A few dressed operators in place of all of T1 and T2: 8 electrons in 6 orbitals of methyl hydroperoxide with its C–O2–O3–H7 dihedral at 120°

Methyl hydroperoxide (CH₄O₂, SMILES COO, with its heavy atoms numbered from the left), turned about its O2–O3 bond so that the dihedral C–O2–O3–H7 is 120° (from 180°). Bond lengths in Å: C–O2 1.40; O2–O3 1.43. We keep 8 electrons in 6 localized RHF/cc-pVDZ orbitals, and freeze the other 18. Filled in the mean field: 1 = σ(C–O2), 2 = sp(O2), 3 = σ(O2–O3), 4 = p(O2). Empty: 5 = σ*(O2–O3), 6 = σ*(C–O2).

H = Σ h_pq E_pq + ½ Σ (pq|rs)(E_pq E_rs − δ_qr E_ps), where E_pq = a_p†a_q + b_p†b_q, and a and b annihilate up and down electrons. Our bounds are for this finite model, defined by these rounded integrals, with h_pq = h_qp, (pq|rs) = (qp|rs) = (rs|pq) and all others zero. Repulsion integrals under 15 were replaced by their mean field. All energies are in millihartree.
h11 = −5249, h22 = −5325, h33 = −4740, h44 = −5048, h55 = −4086, h66 = −3568, h12 = −346, h13 = −243, h14 = −3, h15 = −42, h16 = 980, h23 = −267, h25 = −17, h26 = −24, h34 = −2, h35 = −975, h36 = −27, h56 = −64
(11|11) = 853, (11|22) = 579, (11|33) = 512, (11|44) = 663, (11|55) = 526, (11|66) = 694, (22|22) = 908, (22|33) = 544, (22|44) = 735, (22|55) = 581, (22|66) = 508, (33|33) = 745, (33|44) = 566, (33|55) = 702, (33|66) = 430, (44|44) = 787, (44|55) = 583, (44|66) = 548, (55|55) = 714, (55|66) = 445, (66|66) = 653
(12|12) = 24, (13|13) = 30, (14|14) = 64, (15|15) = 29, (16|16) = 174, (23|23) = 37, (24|24) = 108, (25|25) = 58, (26|26) = 35, (34|34) = 29, (35|35) = 223, (36|36) = 15, (45|45) = 28, (46|46) = 26, (56|56) = 19
(11|12) = 33, (11|16) = −114, (11|25) = −26, (11|26) = −51, (11|35) = 160, (11|36) = −20, (22|15) = −25, (22|16) = −167, (22|25) = −18, (22|26) = 43, (22|35) = 192, (22|36) = 35, (22|56) = 51, (33|13) = 47, (33|15) = 35, (33|16) = −117, (33|23) = 45, (33|25) = 62, (33|26) = 19, (44|12) = 35, (44|13) = 19, (44|16) = −175, (44|23) = 21, (44|35) = 184, (44|56) = 20, (55|13) = 32, (55|15) = 24, (55|16) = −133, (55|23) = 28, (55|25) = 45, (66|16) = −26, (66|25) = −17, (66|26) = −43, (66|35) = 125, (66|36) = −18
(12|16) = −24, (12|23) = −16, (12|25) = −21, (12|26) = −20, (13|15) = 28, (13|16) = −17, (13|25) = 17, (13|56) = −18, (14|24) = 49, (14|34) = 16, (14|46) = −32, (15|25) = 19, (15|36) = −15, (15|56) = −21, (16|35) = −71, (23|25) = 43, (23|26) = 21, (23|35) = 18, (24|34) = 23, (24|45) = 18, (24|46) = −21, (25|26) = 25, (34|45) = 26

Can we bound the energy E of the lowest singlet to within 0.4 with a few well-chosen sums of cubic operators? The variational 2-RDM (two-electron reduced density matrix) lower bound, or bootstrap, is a semidefinite program. Its unknowns are the one- and two-body moments (expectation values), and it minimizes ⟨H⟩ under conditions that the true state meets. The moments that it finds, the minimizer, need not be those of any state. They can be taken real, and averaged over spin rotations. We start with the sum rules ⟨N⟩ = 8, ⟨E_pq N⟩ = 8⟨E_pq⟩ and ⟨S²⟩ = 0, and with ⟨O†O⟩ ≥ 0 for every O that removes two electrons (the P condition), adds two (Q) or moves one (G). The three-index conditions T1 and T2 are large, so we impose them only on a few chosen operators, such as eigenvectors of their matrices at the current minimizer. Each can give a separate inequality, or a row of a small matrix, which covers their combinations too. At each step we try further conditions, shortlist them by their results, and from that list keep the cheapest that meets the target, or else the cheapest that gains at least nine tenths as much as the best.

For orbital 1, say, α1 = a1†a1, β1 = b1†b1, α1′ = 1 − α1, n1 = E11, m1 = 2 − n1, S1 is its spin, and z1 and d1 project on zero and double occupation. A configuration lists the number of electrons in each orbital. The upper bound comes from a trial state, here the lowest singlet eigenvector, at −23676.659. Its main configurations, with their weights rounded down, are 222200 96.6%, 220220 2.0%, 022202 0.65%, 121211 0.25%, 211220 0.08%, 202220 0.07%. Numbers are computed in floating point unless they are called proved. Proved bounds are rounded outwards. Unproved energies and gains can be off by 1 in their last digit, as we round them so that they add up. Working uses the printed numbers, an expectation value given without working uses the unrounded moments, and a 0 may be a small number rounded.

Step 1. P, Q and G give −23679.082, which leaves a gap of 2.423. We show a few of the moments, rounded, in units of 10⁻⁴. We mostly pick ones that differ a lot from the trial state's, or that a test below depends on.
moment | meaning | trial state | minimizer
d6 | σ*(C–O2) doubly occupied | 78 | 88
m1n5 | holes in σ(C–O2) times electrons in σ*(O2–O3) | 41 | 113
m3n6 | holes in σ(O2–O3) times electrons in σ*(C–O2) | 37 | 99
n5n6 | electrons in σ*(O2–O3) times electrons in σ*(C–O2) | 39 | 141
S5·S6 | spin correlation of σ*(O2–O3) and σ*(C–O2) | −13 | −23
E61² | a pair from σ(C–O2) to σ*(C–O2) | −1632 | −1721
E51E63 | electrons from σ(C–O2) to σ*(O2–O3) and from σ(O2–O3) to σ*(C–O2) | −96 | 145
Against the trial state, the minimizer changes the terms of H that move no electrons by +3.75. Among the others, it saves most on moving a pair from σ(C–O2) to σ*(C–O2) (−1.55), then two electrons from σ(C–O2) and σ(O2–O3) to σ*(O2–O3) and σ*(C–O2) (−1.29), then a pair from σ(O2–O3) to σ*(O2–O3) (−1.19).
With K = n5 + n6 electrons excited, ⟨K(K − 1)⟩/⟨K⟩ would be 1 for double excitations alone. It is 1.03 in the trial state and 1.30 in the minimizer, whose excitations come in larger bunches.

Erdahl's T1 condition is ⟨O†O + OO†⟩ ≥ 0 for any sum O of products of three annihilators. The three-body terms cancel. T2 is like T1, but for products of a creator followed by two annihilators.
We count one eigenvector for each spin multiplet, and mark the quartets with a star. T1's lowest eigenvalues are −15, −14, −13, −10, −9.7, −7.8, −7.6. T2's lowest eigenvalues are −31, −29, −28, −25, −24, −23, −22. The lowest eigenvector of T2 begins 0.33 a3†b3a1 + 0.27 a5†a6b3 − 0.22 a5†b6a1 − 0.20 a5†a5b3 + 0.19 a1†a5b1. These terms carry 31% of its weight, and on their own give ⟨O†O + OO†⟩ = 19, so the small terms are what makes it negative.

To find the numbered tests, we scan thousands of simple three-index inequalities at the minimizer, and pick a few that it breaks, favouring short ones with a large estimated gain.

(1) This tests the amplitude for moving two electrons from σ(O2–O3) and σ*(O2–O3) to σ(C–O2) and σ*(C–O2) with the T2 operators u = b6†a5a6, v = b3†a1a6 and w = b3†a3a5, writing (u,v) for ⟨u†v + vu†⟩.
(u,u) = ⟨α5α6β6′ + α5′α6′β6⟩ = ⟨½ n6 − d6 + ⅔ S5·S6⟩ = ½(206) − 88 + ⅔(−23) ≈ −0.3, which is already impossible
(v,v) = ⟨α1β3′α6 + α1′β3α6′⟩ = ⟨½ m1 − ¼ m1m3 − ¼ m1n6 + ¼ m3n6 + ⅓ S1·S3 + ⅓ S1·S6 + ⅓ S3·S6⟩ = ½(185) − ¼(87) − ¼(348) + ¼(99) + ⅓(−17) + ⅓(−14) + ⅓(14) ≈ 2.8
(w,w) = ⟨α3β3′α5 + α3′β3α5′⟩ = ⟨½ m3 − z3 + ⅔ S3·S5⟩ = ½(470) − 219 + ⅔(−13) ≈ 7.3
(u,v) = ⟨−a1†b6†b3a5⟩ = ⟨−⅙ E13E65 − ⅓ E63E15⟩ = −⅙(15) − ⅓(16) ≈ −7.8
(u,w) = ⟨a3†b6†b3a6⟩ = ⟨−⅔ S3·S6⟩ = −⅔(14) ≈ −9.3
(v,w) = ⟨a1†a6†a5a3⟩ = ⟨⅙ E13E65 − ⅙ E63E15⟩ = ⅙(15) − ⅙(16) ≈ −0.2
For O = 2u + v + w, (O,O) = 4(−0.3) + 2.8 + 7.3 + 4(−7.8) + 4(−9.3) + 2(−0.2) ≈ −60, which is impossible. The trial state gives 14.4.

T2′ extends T2 by letting each of its two squares add its own single annihilators, on any of the same orbitals, to O. Three sets in braces give the orbitals for each of O's three factors. Eigenvectors halfway to the trial state are taken at the mean of its moments and the minimizer's. Hastings's perturbative operators are [T, a_p] for empty p and [T†, a_p] for filled p, where T = ½ Σ (pi|qj) E_pi E_qj/(ε_i + ε_j − ε_p − ε_q), over filled i, j and empty p, q, has the double excitations of first-order perturbation theory, and ε is the diagonal of the Fock matrix.
A condition's cost is its number of Lagrange multipliers: one for an equation or inequality, and r(r + 1)/2 for each spin block with r rows, which makes 2034 for P, Q and G. Its gain is the rise in the bound when we add it and solve again.
To search for good orbitals for a type of condition, we estimate the gains of many choices, solve with up to three of the most promising, and list the best. Other candidates may just take the orbitals of a numbered test. In all we solve with 13 conditions, and list 12.
condition | cost | gain
5 lowest T1 eigenvectors as separate inequalities | 5 | 0.271
5 lowest T2 eigenvectors as separate inequalities | 5 | 0.532
(1) with any coefficients | 6 | 0.149
5 lowest T1 eigenvectors as one matrix | 15 | 0.448
5 lowest T1 eigenvectors halfway to the trial state as one matrix | 15 | 0.516
5 lowest T2 eigenvectors as one matrix | 15 | 0.646
5 lowest T2 eigenvectors halfway to the trial state as one matrix | 15 | 0.777
10 lowest T2 eigenvectors as one matrix | 46 | 0.749
T2 on {2,3,5}†{6}{1,6} | 51 | 0.221
10 lowest T1 eigenvectors as one matrix | 55 | 0.581
T2′ on the commutators [H, a_p] | 171 | 0.000
T2′ on the perturbative operators | 171 | 0.096
We keep the 5 lowest T2 eigenvectors halfway to the trial state as one matrix, and the gap falls to 1.646.

Step 2.
moment | meaning | trial state | minimizer
m1n5 | holes in σ(C–O2) times electrons in σ*(O2–O3) | 41 | 66
m1n6 | holes in σ(C–O2) times electrons in σ*(C–O2) | 307 | 332
n5n6 | electrons in σ*(O2–O3) times electrons in σ*(C–O2) | 39 | 84
E53² | a pair from σ(O2–O3) to σ*(O2–O3) | −2849 | −2878
E61² | a pair from σ(C–O2) to σ*(C–O2) | −1632 | −1694

T1's lowest eigenvalues are −12, −9.7, −7.3, −5.7, −3.5, −3.0, −3.0. T2's lowest eigenvalues are −22, −19, −19, −15, −15*, −14, −13. The lowest eigenvector of T2 begins 0.45 a5†b6a1 + 0.33 a5†b5a5 − 0.26 a1†b5a1 + 0.24 b6†b6b5 − 0.24 a5†a6b1. These terms carry 49% of its weight, and on their own give ⟨O†O + OO†⟩ = 661.

(2) This tests the amplitude for moving an electron from σ(O2–O3) to σ*(O2–O3) with the T2 operators u = E36a1, v = E51a6 and w = E52a6.
(u,u) = ⟨m1 − ½ m1m3 − ½ m1n6 + ½ m3n6 − 2 S3·S6⟩ = 178 − ½(45) − ½(332) + ½(51) − 2(10) = −5, which is already impossible
(v,v) = ⟨n6 + ½ m1n5 − ½ m1n6 − ½ n5n6 − 2 S1·S5⟩ = 198 + ½(66) − ½(332) − ½(84) − 2(9) = 5
(w,w) = ⟨n6 + ½ m2n5 − ½ m2n6 − ½ n5n6 − 2 S2·S5⟩ = 198 + ½(76) − ½(52) − ½(84) − 2(−2) = 172
(u,v) = ⟨−½ E51E13 − ½ E63E56⟩ = −½(0) − ½(−9) = 4.5
(u,w) = ⟨−½ E52E13⟩ = −½(−11) = 5.5
(v,w) = ⟨½ E21n6 + E51E25⟩ = ½(66) + 2 = 35
For O = 9u − 6v + w, (O,O) = 81(−5) + 36(5) + 172 − 108(4.5) + 18(5.5) − 12(35) = −860, which is impossible. The trial state gives 873. Mixing in 860/1733 ≈ 50% of the trial state would repair it, so alone it can close at most that much of the gap.

We solve with 11 conditions, and list 10.
condition | cost | gain
lowest T1 eigenvector | 1 | 0.175
(2) alone | 1 | 0.038
5 lowest T1 eigenvectors as separate inequalities | 5 | 0.251
5 lowest T2 eigenvectors as separate inequalities | 5 | 0.379
10 lowest T2 eigenvectors as separate inequalities | 10 | 0.445
5 lowest T2 eigenvectors as one matrix | 11 | 0.423
5 lowest T1 eigenvectors as one matrix | 15 | 0.305
5 lowest T1 eigenvectors halfway to the trial state as one matrix | 15 | 0.330
5 lowest T2 eigenvectors in one matrix with those kept | 46 | 0.504
T2 on {2,3,5,6}†{1}{6} | 46 | 0.047
We keep the 5 lowest T2 eigenvectors in one matrix with those kept, and the gap falls to 1.142.

Step 3. The unit is now 10⁻⁵.
moment | meaning | trial state | minimizer
m2 | holes in sp(O2) | 423 | 513
z4 | p(O2) empty | 58 | 74
n5n6 | electrons in σ*(O2–O3) times electrons in σ*(C–O2) | 391 | 623
S1·S4 | spin correlation of σ(C–O2) and p(O2) | 0 | 14
E53² | a pair from σ(O2–O3) to σ*(O2–O3) | −28490 | −28847

T1's lowest eigenvalues are −64, −45, −35, −22, −20, −10, −7.3. T2's lowest eigenvalues are −87, −84, −77, −76, −72, −67, −65*. The lowest eigenvector of T2 begins 0.39 b2†b3b1 + 0.24 a2†b3a1 + 0.22 b1†b3b1 + 0.21 a1†a3b1 − 0.17 b2†b2b1. These terms carry 33% of its weight, and on their own give ⟨O†O + OO†⟩ = 7689.

(3) This tests the spins and occupations of σ(C–O2) and p(O2) with the T2′ operators u = a4E41 and v = m4a1.
(u,u) = ⟨m4 − z4 − 2 S1·S4⟩ = 156 − 74 − 2(14) = 54
(v,v) = ⟨m4 + 2 z4⟩ = 156 + 2(74) = 304
(u,v) = ⟨½ m4 + z4⟩ = ½(156) + 74 = 152
For O = 2u − v, (O,O) = 4(54) + 304 − 4(152) = −88, which is impossible. The trial state gives 0.2.

condition | cost | gain
lowest T1 eigenvector | 1 | 0.144
(3) alone | 1 | 0.012
5 lowest T1 eigenvectors as separate inequalities | 5 | 0.204
5 lowest T2 eigenvectors as separate inequalities | 5 | 0.288
7 lowest T1 eigenvectors as separate inequalities | 7 | 0.204
5 lowest T1 eigenvectors as one matrix | 15 | 0.227
5 lowest T2 eigenvectors as one matrix | 15 | 0.314
10 lowest T2 eigenvectors as one matrix | 39 | 0.364
T1 on {6}{1,2,3}{1,3,6} | 72 | 0.001
5 lowest T2 eigenvectors in one matrix with those kept | 106 | 0.405
T2′ on the commutators [H, a_p] | 171 | 0.000
T2′ on the perturbative operators | 171 | 0.077
We keep the 5 lowest T2 eigenvectors in one matrix with those kept, and the gap falls to 0.737.

Step 4.
moment | meaning | trial state | minimizer
z4 | p(O2) empty | 58 | 71
m4n6 | holes in p(O2) times electrons in σ*(C–O2) | 81 | 172
n5n6 | electrons in σ*(O2–O3) times electrons in σ*(C–O2) | 391 | 560
E53² | a pair from σ(O2–O3) to σ*(O2–O3) | −28490 | −28853
E34E41 | electrons from p(O2) to σ(O2–O3) and from σ(C–O2) to p(O2) | 0 | −23
Against the trial state, the minimizer changes the terms of H that move no electrons by +1.75. Among the others, it saves most on moving a pair from σ(O2–O3) to σ*(O2–O3) (−0.81), then a pair from σ(C–O2) to σ*(C–O2) (−0.76), then an electron from σ(C–O2) to sp(O2) (−0.31).

T1's lowest eigenvalues are −40, −34, −26, −20, −14, −11, −3.4. T2's lowest eigenvalues are −76, −69, −65, −58, −56, −52, −52*. The lowest eigenvector of T2 begins 0.38 a3†a6b3 − 0.24 a6†b6a3 + 0.23 a6†b6a6 − 0.22 a3†b6a3 + 0.21 a3†b5a3. These terms carry 35% of its weight, and on their own give ⟨O†O + OO†⟩ = 8993.

(4) This tests the amplitude for moving an electron from σ(C–O2) to σ(O2–O3) with the T2 operators u = b4†b1a4, v = b4†b2a4 and w = b4†b3a4.
(u,u) = ⟨β1α4β4′ + β1′α4′β4⟩ = ⟨½ m4 − z4 − ⅔ S1·S4⟩ = ½(148) − 71 − ⅔(7) ≈ −1.7, which is already impossible
(v,v) = ⟨β2α4β4′ + β2′α4′β4⟩ = ⟨½ m4 − z4 − ⅔ S2·S4⟩ = ½(148) − 71 − ⅔(1) ≈ 2.3
(w,w) = ⟨β3α4β4′ + β3′α4′β4⟩ = ⟨½ m4 − z4 − ⅔ S3·S4⟩ = ½(148) − 71 − ⅔(−1) ≈ 3.7
(u,v) = ⟨−b2†b1α4′ + b2†b1β4′⟩ = ⟨−⅙ E21m4 + ⅓ E24E41⟩ = −⅙(−15) + ⅓(−21) = −4.5
(u,w) = ⟨−b3†b1α4′ + b3†b1β4′⟩ = ⟨−⅙ E31m4 + ⅓ E34E41⟩ = −⅙(−18) + ⅓(−23) ≈ −4.7
(v,w) = ⟨−b3†b2α4′ + b3†b2β4′⟩ = ⟨−⅙ E32m4 + ⅓ E34E42⟩ = −⅙(−6) + ⅓(−7) ≈ −1.3
For O = 2u + v + w, (O,O) = 4(−1.7) + 2.3 + 3.7 + 4(−4.5) + 4(−4.7) + 2(−1.3) ≈ −40, which is impossible. The trial state gives 0.1.

condition | cost | gain
lowest T1 eigenvector | 1 | 0.054
5 lowest T1 eigenvectors as separate inequalities | 5 | 0.063
5 lowest T2 eigenvectors as separate inequalities | 5 | 0.071
(4) with any coefficients | 6 | 0.010
5 lowest T1 eigenvectors as one matrix | 15 | 0.077
5 lowest T2 eigenvectors as one matrix | 15 | 0.092
7 lowest T1 eigenvectors as one matrix | 28 | 0.087
10 lowest T2 eigenvectors as one matrix | 39 | 0.106
5 lowest T2 eigenvectors in one matrix with those kept | 191 | 0.145
We keep the 5 lowest T2 eigenvectors in one matrix with those kept, and the gap falls to 0.592.

Step 5.
moment | meaning | trial state | minimizer
z4 | p(O2) empty | 58 | 70
m1m4 | holes in σ(C–O2) times holes in p(O2) | 1 | 47
n5n6 | electrons in σ*(O2–O3) times electrons in σ*(C–O2) | 391 | 493
S4·S5 | spin correlation of p(O2) and σ*(O2–O3) | 0 | −11
E61² | a pair from σ(C–O2) to σ*(C–O2) | −16324 | −16526

T1's lowest eigenvalues are −28, −22, −18, −15, −7.1, −3.0. T2's lowest eigenvalues are −51, −46, −41, −40, −38*, −37, −35. The lowest eigenvector of T2 begins 0.30 a1†a5b3 − 0.28 a1†b5a3 − 0.25 b4†b6b1 + 0.22 a5†b6a1 − 0.21 a5†a6b1. These terms carry 32% of its weight, and on their own give ⟨O†O + OO†⟩ = 67.

(5) This tests the amplitude for moving an electron from σ(O2–O3) to σ*(O2–O3) with the T2 operators u = b4†a3a4 and v = b4†a4a5.
(u,u) = ⟨α3α4β4′ + α3′α4′β4⟩ = ⟨½ m4 − z4 + ⅔ S3·S4⟩ = ½(145) − 70 + ⅔(−2) ≈ 1.2
(v,v) = ⟨α4β4′α5 + α4′β4α5′⟩ = ⟨½ m4 − z4 + ⅔ S4·S5⟩ = ½(145) − 70 + ⅔(−11) ≈ −4.8, which is already impossible
(u,v) = ⟨a5†a3α4′ − a5†a3β4′⟩ = ⟨−⅙ E53m4 + ⅓ E54E43⟩ = −⅙(14) + ⅓(−6) ≈ −4.3
For O = u + v, (O,O) = 1.2 + (−4.8) + 2(−4.3) = −12.2, which is impossible. The trial state gives 0.

condition | cost | gain
lowest T1 eigenvector | 1 | 0.024
(5) with any coefficients | 3 | 0.007
5 lowest T1 eigenvectors as separate inequalities | 5 | 0.027
5 lowest T2 eigenvectors as separate inequalities | 5 | 0.029
6 lowest T1 eigenvectors as separate inequalities | 6 | 0.027
5 lowest T2 eigenvectors as one matrix | 11 | 0.034
5 lowest T2 eigenvectors halfway to the trial state as one matrix | 11 | 0.043
5 lowest T1 eigenvectors as one matrix | 15 | 0.042
T2 on {4}†{4}{1,2,3} | 27 | 0.014
5 lowest T2 eigenvectors in one matrix with those kept | 279 | 0.057
We keep the 5 lowest T2 eigenvectors in one matrix with those kept, and the gap falls to 0.535.

Step 6.
moment | meaning | trial state | minimizer
z4 | p(O2) empty | 58 | 68
n5n6 | electrons in σ*(O2–O3) times electrons in σ*(C–O2) | 391 | 493
S4·S5 | spin correlation of p(O2) and σ*(O2–O3) | 0 | −12
E61² | a pair from σ(C–O2) to σ*(C–O2) | −16324 | −16507
E61E53 | electrons from σ(C–O2) to σ*(C–O2) and from σ(O2–O3) to σ*(O2–O3) | 9115 | 9317

T1's lowest eigenvalues are −22, −16, −10, −7.2, −2.2. T2's lowest eigenvalues are −27, −25, −25, −24, −22, −22, −20. The lowest eigenvector of T2 begins 0.36 b5†b5b3 + 0.31 a5†a5b3 − 0.26 b3†b5b3 − 0.25 a3†a5b3 − 0.21 a5†a6b1. These terms carry 40% of its weight, and on their own give ⟨O†O + OO†⟩ = 7719.

(6) This tests the amplitude for moving an electron from σ(O2–O3) to σ*(O2–O3) with the T2 operators u = b4†a4a5 and v = b4†a3a4.
(u,u) = ⟨α4β4′α5 + α4′β4α5′⟩ = ⟨½ m4 − z4 + ⅔ S4·S5⟩ = ½(141) − 68 + ⅔(−12) = −5.5, which is already impossible
(v,v) = ⟨α3α4β4′ + α3′α4′β4⟩ = ⟨½ m4 − z4 + ⅔ S3·S4⟩ = ½(141) − 68 + ⅔(0) = 2.5
(u,v) = ⟨a5†a3α4′ − a5†a3β4′⟩ = ⟨−⅙ E53m4 + ⅓ E54E43⟩ = −⅙(12) + ⅓(−5) ≈ −3.7
For O = 2u + v, (O,O) = 4(−5.5) + 2.5 + 4(−3.7) ≈ −34, which is impossible. The trial state gives 0.1.

condition | cost | gain
lowest T1 eigenvector | 1 | 0.023
(6) with any coefficients | 3 | 0.009
5 lowest T1 eigenvectors as separate inequalities | 5 | 0.031
5 lowest T2 eigenvectors as separate inequalities | 5 | 0.067
4 lowest T1 eigenvectors halfway to the trial state as one matrix | 10 | 0.040
5 lowest T1 eigenvectors as one matrix | 15 | 0.043
5 lowest T2 eigenvectors as one matrix | 15 | 0.085
5 lowest T2 eigenvectors halfway to the trial state as one matrix | 15 | 0.111
5 lowest T2 eigenvectors in one matrix with those kept | 409 | 0.135
We keep the 5 lowest T2 eigenvectors in one matrix with those kept, and the gap falls to 0.400.

These six additions cost 1046, and meet the target, to these digits. Leaving out each addition in turn would lose 0.000, 0.000, 0.000, 0.000, 0.000 and 0.135. For comparison, P, Q and G would leave 1.258 with all of T1 at a cost of 2695, or 0.035 with all of T2′ at a cost of 30201.

For the conditions that we kept, the Lagrange multipliers write H as a constant plus terms with nonnegative expectation values (a sum-of-squares certificate, too long to print). Rounding them and the trial state, checking in exact arithmetic and rounding the result outwards proves −23677.060 ≤ E ≤ −23676.658. Strictly, that window is slightly wider than the target.
Evaluating the certificate in the trial state shows where the remaining gap is, rounded so as to add up: 0.022 in P, 0.059 in Q, 0.102 in G, 0.038 in step 5's addition and 0.179 in step 6's addition. The other conditions have under 0.001 each.